An electron in a layer with an electric field and a Neumann wall: Temple and Lehmann bounds

In effective atomic units, H = −½ d²/dz² + 0.25z acts in the 1D continuum region 0 < z < 4, with ∂ψ/∂z = 0 at z = 0 and ψ = 0 at z = 4. The electric force is 0.25, towards the left wall. Enclose E, the lowest level.

Bounds, including intermediate ones, are rounded outwards (lower ones down, upper ones up). Gaps and percentages come from the printed numbers.

If E < ρ ≤ E₂, the second level, then (H − E)(H − ρ) ≥ 0. That gives Temple's E ≥ ⟨H⟩ − variance/(ρ − ⟨H⟩) whenever ⟨H⟩ < ρ. Since 0.25z ≥ 0, and the second level without it is at least 0.6939, E₂ ≥ 0.6939. Rounding down, take ρ = 0.69.

Put z = 4x and write ψ = f(x). On 0 < x < 1,
  Hf = [−f″ + 32x f]/32.
The measure is dx, and f needs f′(0) = 0 and f(1) = 0. The first three basis functions are
  f₁ = 1 − x²,  Hf₁ = 1/16 + x − x³
  f₂ = x² − x³,  Hf₂ = −1/16 + (3/16)x + x³ − x⁴
  f₃ = x³ − x⁴,  Hf₃ = −(3/16)x + (3/8)x² + x⁴ − x⁵
i, j | ⟨fᵢ, fⱼ⟩ | ⟨fᵢ, Hfⱼ⟩ | ⟨Hfᵢ, Hfⱼ⟩
1, 1 | 8/15 | 5/24 | 2993/26880
1, 2 | 1/20 | 211/6720 | 1609/53760
2, 2 | 1/105 | 17/1680 | 1139/80640
1, 3 | 11/420 | 25/1344 | 3259/161280
2, 3 | 1/168 | 143/20160 | 947/80640
3, 3 | 1/252 | 11/2016 | 991/88704

Alone, f₁ has ⟨H⟩ = 25/64 ≈ 0.3906 and variance 0.05619. Subtracting 0.05619/0.2994 ≈ 0.1877 gives E ≥ 0.202.
The 2×2 secular equation 116480ε² − 191520ε + 50679 = 0 has roots 0.33142 and 1.3129 (rounded up), so E ≤ 0.33142. Lehmann's vector, which maximizes the Temple bound, is near
  f = 2f₁ − 3f₂ = 2 − 5x² + 3x³,
  Hf = 5/16 + (23/16)x − 5x³ + 3x⁴,
with ⟨H⟩ = 23/68 ≈ 0.3382 and variance 0.01738. Subtracting 0.01738/0.3518 ≈ 0.0494 gives E ≥ 0.2888.
The 3×3 secular equation 33792ε³ − 145488ε² + 155876ε − 36335 = 0 has roots 0.32338, 1.1917 and 2.7904 (rounded up), so E ≤ 0.32338. Lehmann's vector is near
  f = 2f₁ − 8f₂ + 5f₃ = 2 − 10x² + 13x³ − 5x⁴,
  Hf = 5/8 − (7/16)x + (15/8)x² − 10x³ + 13x⁴ − 5x⁵,
with ⟨H⟩ = 841/2600 ≈ 0.32346 and variance 4.950e-4. Subtracting 4.950e-4/0.3665 ≈ 0.00135 gives E ≥ 0.32211.

More polynomials close the gap, which is given relative to Δ = E₂ − E ≈ 0.866:
functions | Ritz upper | Temple with Ritz's vector | Lehmann lower | gap/Δ | seconds
1 | 0.40 | 0.20 | 0.20 | 0.23 | 0.001
2 | 0.332 | 0.270 | 0.288 | 0.051 | 0.003
3 | 0.3234 | 0.3214 | 0.3221 | 0.0015 | 0.003
4 | 0.32330 | 0.32302 | 0.32306 | 2.8e-4 | 0.006
6 | 0.3232836 | 0.3232809 | 0.3232822 | 1.6e-6 | 0.007
8 | 0.3232834857 | 0.3232834662 | 0.3232834758 | 1.1e-8 | 0.01

The lower bound that each floor gives, with three functions (the last is min Hψ/ψ for a polynomial with one node):
floor | ρ | Lehmann
potential's minimum | 0.6939 | 0.32212
local energy | 1.189 | 0.32307
At ρ = 0.69, raising the lower bound from 0.3221 to 0.3232834758 closes 91% of the 3-function gap.

The lowest level of H + gz is concave in g, with slope ⟨z⟩. Local-energy bounds put it above 0.331564 at g = 0.01, above 0.314913 at g = −0.01 and below 0.323284 at g = 0. The two chords give 0.8280 ≤ ⟨z⟩ ≤ 0.8371.